The scattering parameter of the Woods–Saxon potential of radius 8 in the d wave, bounded by its Born series

In the continuum in three dimensions, H = −∇² + g v(r) (ħ = 1, mass ½), with v(r) = 1/(1 + e^(r − 8)). At zero energy and ℓ = 2 the radial function R approaches r² − a/r³. How tightly do N Born terms confine a at g = 0.5 and g = −0.2, and what changes with ℓ = 3?

Bounds are rounded outwards (lower ones down, upper ones up), as is the limit on the eigenvalues x, but coefficients in formulas go to the nearest. Percentages, except shares of μ, come from the printed numbers.

In the Born series a = m₀g − m₁g² + m₂g³ − …, each order inserts v and the zero-energy Green function min(r, s)²/(5 max(r, s)³) once more. Piecewise Taylor polynomials enclose these nested integrals in 1 s:

m₀ = ∫ r⁶ v dr/5 ≈ 150145.1
m₁ ≈ 286202.1, m₂ ≈ 766307.5, m₃ ≈ 2202717, m₄ ≈ 6466608, m₅ ≈ 1.912008×10⁷, m₆ ≈ 5.667753×10⁷

These are moments of a positive measure μ on the eigenvalues x of the Birman–Schwinger kernel K = √v (−∇²)⁻¹ √v, and a = ∫ g dμ/(1 + gx). Here Tr K ≈ 6.7289 and Tr K² ≈ 10.757, which exceeds each x², so 0 < x < 1/0.3. For g > −0.3, Jensen's inequality for dμ shows that 150145g/(1 + 1.90617g) is below a for repulsion and above it for attraction. For x dμ it gives a ≤ 150145g − 286202g²/(1 + 2.67751g). For (1 − 0.3x)dμ, whose mean is (m₁ − 0.3m₂)/(m₀ − 0.3m₁) ≈ 0.875947, it gives a ≥ 87199.0g/(1 + 0.875947g) + 62946.1g/(1 + 10g/3). With m₀m₂ − m₁² ≈ 3.3146×10¹⁰, m₀m₃ − m₁m₂ ≈ 1.1141×10¹¹ and m₁m₃ − m₂² ≈ 4.3195×10¹⁰, the two-point Gauss rule sharpens the first formula to (150145g + 218462g²)/(1 + 3.36117g + 1.30319g²). Decimals are shown rounded, while these formulas, the Born sums and the bounds use unrounded ones. The tables use such rules for N moments, fixing nodes at the ends of the range as needed (Radau, Lobatto), and gaps are relative to a as found by direct integration.

At g = 0.5 the series diverges, its radius being below m₁/m₂ ≈ 0.3735:
N | Born sum | lower | upper | gap
1 | 75073 | 28152 | 75073 | 108%
2 | 3522 | 38437 | 48242 | 23%
3 | 99310 | 42122 | 44480 | 5.4%
4 | −38360 | 43137 | 43699 | 1.3%
5 | 163700 | 43224 | 43322 | 0.23%
6 | −135000 | 43295.3 | 43310 | 0.034%
7 | 307800 | 43296.3 | 43297.85 | 0.0036%
Direct integration (uncertified) gives 43297.62, so the upper bound has 71% of the slack at N = 4.

At g = −0.2 the sector has no bound state, since 0.2 < 0.3:
N | Born sum | lower | upper | gap
1 | −30029 | −90088 | −30029 | 107%
2 | −41477 | −64374 | −48530 | 28%
3 | −47608 | −58912 | −54675 | 7.5%
4 | −51132 | −57170 | −56043 | 2.0%
5 | −53201 | −56402 | −56195 | 0.37%
6 | −54425 | −56232 | −56209.07 | 0.041%
7 | −55150 | −56211.4 | −56209.875 | 0.0027%
Direct integration (uncertified) gives −56209.920, so the four-term sum misses by 9.0% and the Gauss rule by 0.30%.

With ℓ = 3, R approaches r³ − a/r⁴:
m₀ = ∫ r⁸ v dr/7 ≈ 1.011269×10⁷
m₁ ≈ 7973274, m₂ ≈ 1.138743×10⁷, m₃ ≈ 1.853291×10⁷
Now Tr K ≈ 4.8064 and Tr K² ≈ 4.1210, so 0 < x < 1/0.49. For g > −0.49, 7651840g/(1 + 0.385678g) + 2460840g/(1 + 100g/49) ≤ a ≤ 1.01127×10⁷ g − 7973270g²/(1 + 1.42820g). At g = 0.5 that is 3816405 ≤ a ≤ 3893449, around the integrated 3857204, a gap of 2.0% instead of 5.4%. The Gauss rule (1.01127×10⁷ g + 1.09687×10⁷ g²)/(1 + 1.87309g + 0.350772g²) gives a ≥ 3852570. Numerically, the largest x is 1/0.5717 instead of 1/0.3368, and its share of μ 33% instead of 55%.